Rydberg blockade on a 36-site patch of the Lieb lattice, at detuning Δ = 0

36 atoms sit on a square grid of spacing 1 (dots are empty):
  .  .  1  2  3  .  .
  .  .  4  .  5  .  .
  6  7  8  9 10 11 12
 13  . 14  . 15  . 16
 17 18 19 20 21 22 23
 24  . 25  . 26  . 27
 28 29 30 31 32 33 34
  .  . 35  . 36  .  .
A radius of 1.6 blockades 76 pairs. No such pair may be doubly excited. In units of half the Rabi frequency, H = −Σ σˣᵢ − Δk on the allowed configurations, where k counts excited atoms and Δ = 0. Bound the lowest energy E₀.

Bounds, including those on Hψ/ψ, ⟨k⟩ and the cliques' levels, are rounded outwards (lower ones down, upper ones up). Widths come from the printed bounds.

Keeping the blockade only inside the cliques {1,2,4}, {3,5}, {6,7,13}, {8,9,14}, {10,11,15}, {12}, {16,23}, {17,18,24}, {19,20,25}, {21,22,26}, {27,33,34}, {28}, {29,30,35}, {31,32,36} enlarges the space, which can only lower the energy. Each clique is then a superatom whose drive grows as √size, with lowest level −√3 > −1.733, −√2 > −1.415 and −√1 = −1, so E₀ ≥ −10×1.733 − 2×1.415 − 2×1 = −22.16. Keeping it inside the larger parts {1…18} and {19…36}, with 1876 and 1742 states, certified diagonalization gives E₀ ≥ −9.511 − 9.418 = −18.929.

Off-diagonal elements are ≤ 0, so E₀ ≥ min Hψ/ψ for any ψ > 0 (Barta). The N(k) configurations with k excitations leave at most F(k) atoms free to be excited. Take ψ = 0.62ᵏ. Then Hψ/ψ (last column) is lowest for an excited set that leaves the most free:
k | N | F | −k/0.62 − 0.62F ≥
0 | 1 | 36 | −22.32
1 | 36 | 33 | −22.08
2 | 554 | 31 | −22.45
3 | 4801 | 28 | −22.2
4 | 25,996 | 25 | −21.96
5 | 92,323 | 23 | −22.33
6 | 219,880 | 20 | −22.08
7 | 353,478 | 17 | −21.84
8 | 381,893 | 15 | −22.21
9 | 273,782 | 12 | −21.96
10 | 127,645 | 10 | −22.33
11 | 37,550 | 7 | −22.09
12 | 6620 | 5 | −22.46
13 | 632 | 2 | −22.21
14 | 25 | 0 | −22.59
So this ψ gives E₀ ≥ −22.59. From above, ψ = 0.55ᵏ weights the rows by N×0.3025ᵏ, mostly k = 1 (1.2%), k = 2 (5.4%), k = 3 (14.3%), k = 4 (23.4%), k = 5 (25.1%), k = 6 (18.1%), k = 7 (8.8%) and k = 8 (2.9%). The unrounded weights give ⟨k⟩ ≥ 4.73825, so E₀ ≤ −(2/0.55)⟨k⟩ ≤ −17.23.

Now let ψ be any function of k. Barta gives E₀ ≥ −22.08 if every ratio r(k) = ψ(k+1)/ψ(k) has F(k)r(k) ≤ 22.08 − k/r(k−1). Rounding each down:
  r(0) = 22.08/36 → 0.6133
  r(1) = (22.08 − 1/0.6133)/33 → 0.6196
  r(2) = (22.08 − 2/0.6196)/31 → 0.6081
  r(3) = (22.08 − 3/0.6081)/28 → 0.6123
  r(4) = (22.08 − 4/0.6123)/25 → 0.6218
  r(5) = (22.08 − 5/0.6218)/23 → 0.6103
  r(6) = (22.08 − 6/0.6103)/20 → 0.6124
  r(7) = (22.08 − 7/0.6124)/17 → 0.6264
  r(8) = (22.08 − 8/0.6264)/15 → 0.6205
  r(9) = (22.08 − 9/0.6205)/12 → 0.6312
  r(10) = (22.08 − 10/0.6312)/10 → 0.6237
  r(11) = (22.08 − 11/0.6237)/7 → 0.6347
  r(12) = (22.08 − 12/0.6347)/5 → 0.6346
  r(13) = (22.08 − 13/0.6346)/2 → 0.7973
and finally 22.08 − 14/0.7973 ≈ 4.5 ≥ 0. This is a tridiagonal eigenproblem with squared off-diagonals (k+1)F(k) = 36, 66, 93, 112, 125, 138, 140, 136, 135, 120, 110, 84, 65, 28. Rayleigh's upper bound replaces F(k) by its mean (k+1)N(k+1)/N(k), giving 36, 61.6, 78.0, 86.6, 88.8, 85.7, 78.8, 69.1, 58.1, 46.6, 35.6, 25.4, 16.1, 7.75.

Barta's and Rayleigh's bounds, each optimized separately, with parameters counted after symmetry and widths relative to the 17.25 that driving provably gains:
  ψ(k), from the two tridiagonal eigenvalues (14 parameters): [−22.08, −17.25], 28%
The larger parts do better from below, and narrow that to [−18.929, −17.25], 9.7%.

Elsewhere ψ(k) gives [−7.85, −7.20] at Δ = −4, [−39.91, −32.31] at Δ = 2 and [−281.42, −280.38] at Δ = 20. For large Δ the ends approach −14Δ − 28/Δ and −14Δ − 7.75/Δ.